Extinction rate of a population with infection, pair annihilation and triplet annihilation

Each site of an infinite chain is empty (0) or holds a particle (1). Strings of adjacent sites change as follows:
1 → 0 at rate 1
10 → 11 and 01 → 11 at rate 0.5 each
11 → 00 at rate 2
111 → 000 at rate 0.25
Bound the gap α above the empty state: the supremum of the rates at which the mean particle number decays exponentially from every finite start.

Bounds are rounded outwards (lower ones down, upper ones up). The percentage width comes from the printed bounds.

Let [w] count the occurrences of a pattern w, with * for any site, and let a prime denote the expected rate of change. Empty sites can be eliminated, as in [10] = [1] − [11]. Then
[1]′ = −5[11] − 0.75[111]
[11]′ = [1] − 5[11] + [1*1] − 5.5[111] − 0.5[1111]
[111]′ = [11] + [1*1] − 9.25[111] + 0.5[1*11] + 0.5[11*1] − 5.5[1111] − 0.5[11111]

Lower bounds. These equations need not close. It is enough to find a combination F, at least a multiple of the particle number, with F′ ≤ −γF in every finite configuration; then α ≥ γ.
- F = [1] has F′ = −5[11] − 0.75[111]. On the configurations 1, 11, 101, 111, 1001, 1011, 1101, 1111, −F′/F is 0, 2.50, 0, 3.58, 0, 1.67, 1.67, 4.13. In general −F′ = 5[11] + 0.75[111] ≥ 0, which does not show decay.
- F = 5[1] − 3[11] = 2[1] + 3[01] has F′ = −3[1] − 10[11] − 3[1*1] + 12.75[111] + 1.5[1111]. On the configurations 1, 11, 101, 111, 1001, 1011, 1101, 1111, −F′/F is 0.60, 2.29, 0.90, 2.14, 0.60, 1.83, 1.83, 1.91. In general −F′ − 0.6F = 0.55[11] + 11.25[011] + 3[101] + 1.5[0111] ≥ 0, so α ≥ 0.6.
- F = 10[1] − 11[11] + 6[111] = 4.5[1] + 5.5[010] + 0.5[111] has F′ = −11[1] + 11[11] − 5[1*1] − 2.5[111] + 3[1*11] + 3[11*1] − 27.5[1111] − 3[11111]. On the configurations 1, 11, 101, 111, 1001, 1011, 1101, 1111, −F′/F is 1.10, 1.22, 1.35, 1.32, 1.10, 1.26, 1.26, 2.50. In general −F′ − 1.1F = 0.1[11] + 1.9[111] + [0011] + 3[0101] + 2[1010] + 21.5[1111] + 3[11111] ≥ 0, so α ≥ 1.1.

Upper bounds. Ending the process once its particles span more than 3 sites only speeds the decay. The shapes 1, 11, 101, 111 then have the generator G = [[−2,1,0,0], [2,−5,0,1], [2,0,−4,1], [4,2,1,−8.25]]. The vector f = (40, 31, 42, 37) has −Gf = (49, 38, 51, 41.25) ≤ 1.23f, so α ≤ 1.23. Widths 2, 4, 6, 9, 12 with f optimized give 1.44, 1.175, 1.1558, 1.15366, 1.15360 (the last in 4 s).

An F with F′ ≥ −γF likewise gives α ≤ γ. Linear programs over the patterns up to each length, verified in integers, give:
length | α ≥ | α ≤ | seconds
1 | none | 5.75 | 0.2
2 | 0.612 | 2.68 | 0.2
3 | 1.121 | 1.56 | 0.2
4 | 1.1493 | 1.232 | 0.2
5 | 1.15322 | 1.174 | 0.3
6 | 1.15354 | 1.1594 | 0.7
8 | 1.15358 | 1.15410 | 18

So 1.15358 ≤ α ≤ 1.15360, a width of 0.0017% of the upper bound. Of the lengths tried, 2 is the first to prove exponential extinction.